Choosing moments to bound the energy of a pentagonal pyramid in the Hubbard model

The six sites have one orbital each, and the 10 bonds are 1–2–3–4–5–6, 1–5, 1–6, 2–6, 3–6 and 4–6. The Hamiltonian is H = −t Σ hᵢⱼ + Σ εᵢnᵢ + U Σ nᵢ↑nᵢ↓, where hᵢⱼ = Σσ (c†ᵢσ cⱼσ + h.c.) hops along a bond. Here t = −1 and U = 12, so energies are in units of |t|. The site energy εᵢ is 2 on site 6, and 0 elsewhere.

E₀ is the lowest energy of this finite lattice model with four electrons. Which of 10 families of constraints raise a lower bound on it most?

Bounds are rounded outwards (lower ones down, upper ones up), and in the table of candidates, shares between 1.5% and 2% are rounded down. Unless stated otherwise, gaps and percentages come from the printed numbers.

The one-electron levels are −1.618 (twice), −0.236, 0.618 (twice) and 4.236, so four free electrons close a shell below a gap of 1.382, at a total of −6.47. With the interaction, the best determinant found, with Sᶻ = 1, gives E₀ ≤ −2.8810, and a numerical eigenvector of spin 1 over 225 determinants gives E₀ ≤ −3.5633. Their difference, 0.6823, serves as the correlation energy.

A ground state makes the matrix ⟨A†B⟩ positive semidefinite for A, B in any list of operators, and has ⟨A†(Σnᵢ − 4)⟩ = 0, so the least ⟨H⟩ under these conditions is a lower bound. The first list has 1, cᵢσ, nᵢ, nᵢ↑nᵢ↓, cᵢ↑cᵢ↓, the spins Sᵢ and their adjoints. Averaging over spin rotations and the 10 permutations of the sites that preserve H leaves 23 unknown moments, and the bound is −6.4722, which up to rounding is no better than dropping the interaction. No state has the optimal moments found. They make site 1 empty, single and double with probabilities p₀ = 0.200, p₁ = 0.800 and p₂ = 0.000, for which Cauchy–Schwarz limits √(⟨h₁₂⟩² + ⟨h₁₅⟩² + ⟨h₁₆⟩²) to √(8p₁)(√p₀ + √p₂) = 1.13, yet they have √(1.294² + 1.294² + 0.000²) = 1.83.

At site 1 the equations of motion are
  [c₁↑, H] = c₂↑ + c₅↑ + c₆↑ + 12n₁↓c₁↑,
  [n₁↓c₁↑, H] = 12n₁↓c₁↑ + (n₁↓c₂↑ − S⁻₁c₂↓ + c†₂↓c₁↑c₁↓) + (n₁↓c₅↑ − S⁻₁c₅↓ + c†₅↓c₁↑c₁↓) + (n₁↓c₆↑ − S⁻₁c₆↓ + c†₆↓c₁↑c₁↓).
They suggest some of these 10 candidates, each taken together with adjoints, spin-rotated images and i ↔ j:
- Hubbard operators: nᵢ↓cᵢ↑ on the 6 sites
- singlet pairs: cᵢ↑cⱼ↓ − cᵢ↓cⱼ↑ on the 10 bonds
- triplet pairs: cᵢ↑cⱼ↑ on the 10 bonds
- spin-dressed electrons: Sᶻᵢcⱼ↑ + S⁻ᵢcⱼ↓ on the 10 bonds
- charge-dressed electrons: nᵢcⱼ↑ on the 10 bonds
- spin-3/2 operators: S⁺ᵢcⱼ↓ on the 10 bonds
- spin-dressed Hubbard operators: Sᶻᵢ(nⱼ↓ − ½)cⱼ↑ + S⁻ᵢ(nⱼ↑ − ½)cⱼ↓ on the 10 bonds
- distant spin dressings: Sᶻᵢcₖ↑ + S⁻ᵢcₖ↓ on the 5 pairs i, k two bonds apart
- distant pairs: cᵢσ cₖσ′ on the 5 pairs i, k two bonds apart
- three-site density matrices: ρ ⪰ 0 on the 15 connected triples

Each round tries every candidate left. The table gives the share of the remaining gap that it closes, and the best is kept. A row ends when its family is kept. We stop after six rounds. Figures for sets whose bounds aren't printed use unrounded values.

candidate | round 1 | round 2 | round 3 | round 4 | round 5 | round 6
Hubbard operators | 59% | 23% | 26%
singlet pairs | 33% | 13% | 8% | 1% | 1.9% | 0.5%
triplet pairs | 0% | 29% | 0.3% | 1% | 0% | 0%
spin-dressed electrons | 0% | 40%
charge-dressed electrons | 16% | 16% | 6% | 11% | 12% | 12%
spin-3/2 operators | 0% | 31% | 1% | 1.6% | 0% | 0.1%
spin-dressed Hubbard operators | 0% | 39% | 11% | 28%
distant spin dressings | 0% | 5% | 10% | 15% | 31%
distant pairs | 0% | 0% | 0% | 0% | 0% | 0%
three-site density matrices | 70%

round | added | moments | largest block | seconds for the kept set | E₀ ≥ | gap/correlation energy
1 | three-site density matrices | 156 | 8 | 0.07 | −4.4284 | 127%
2 | spin-dressed electrons | 166 | 15 | 0.1 | −4.0826 | 76%
3 | Hubbard operators | 167 | 19 | 0.1 | −3.9484 | 56%
4 | spin-dressed Hubbard operators | 194 | 30 | 0.2 | −3.8412 | 41%
5 | distant spin dressings | 222 | 35 | 0.3 | −3.7548 | 28%
6 | charge-dressed electrons | 268 | 45 | 0.4 | −3.7326 | 25%

The spin-dressed electrons work together with the three-site density matrices: they raise the bound by under 0.001 in round 1, but by 0.3458 in round 2. Once the three-site density matrices are in, the gain from Hubbard operators falls from 1.721 to 0.202. Leaving one family out of the final set multiplies its gap by 1.21 (three-site density matrices), 2.0 (spin-dressed electrons), 2.3 (Hubbard operators), 1.69 (spin-dressed Hubbard operators), 1.44 (distant spin dressings) and 1.13 (charge-dressed electrons).

Here are some uncertified moments of the optima found, beside the symmetry-averaged trial state's.

moment | round 1 | round 2 | round 6 | trial state
⟨n₁⟩ | 0.707 | 0.725 | 0.713 | 0.706
⟨n₆⟩ | 0.465 | 0.376 | 0.437 | 0.472
⟨n₁↑n₁↓⟩ | 0.008 | 0.007 | 0.005 | 0.005
⟨n₆↑n₆↓⟩ | 0.001 | 0.001 | 0.0004 | 0.0004
⟨h₁₂⟩ | −0.725 | −0.676 | −0.589 | −0.559
⟨h₁₆⟩ | −0.442 | −0.378 | −0.393 | −0.401
⟨S₁·S₂⟩ | −0.117 | −0.143 | −0.078 | −0.046
⟨S₁·S₆⟩ | 0.025 | 0.008 | 0.012 | 0.022

With the multipliers checked in interval arithmetic, the families kept give −3.7326 ≤ E₀ ≤ −3.5633. For other values of U, here is the bracket with the first list and Hubbard operators, and the share of it that one more family closes.

U | −8 | −2 | 1 | 2 | 4 | 8 | 16
E₀ ≤ | −17.790 | −8.413 | −5.752 | −5.185 | −4.426 | −3.741 | −3.489
E₀ ≥ | −18.220 | −8.539 | −5.800 | −5.374 | −4.999 | −4.808 | −4.725
singlet pairs | 0% | 0% | 0% | 0% | 0% | 2% | 2%
triplet pairs | 0% | 0% | 0% | 0% | 0% | 0% | 0%
spin-dressed electrons | 28% | 40% | 69% | 72% | 70% | 58% | 58%
charge-dressed electrons | 49% | 31% | 34% | 30% | 25% | 23% | 27%
spin-3/2 operators | 0% | 0% | 0% | 0% | 0% | 0% | 0%
spin-dressed Hubbard operators | 23% | 24% | 47% | 50% | 44% | 40% | 47%
distant spin dressings | 2% | 1% | 16% | 20% | 22% | 22% | 23%
distant pairs | 0% | 0% | 0% | 0% | 0% | 0% | 0%
three-site density matrices | 41% | 44% | 52% | 59% | 58% | 43% | 46%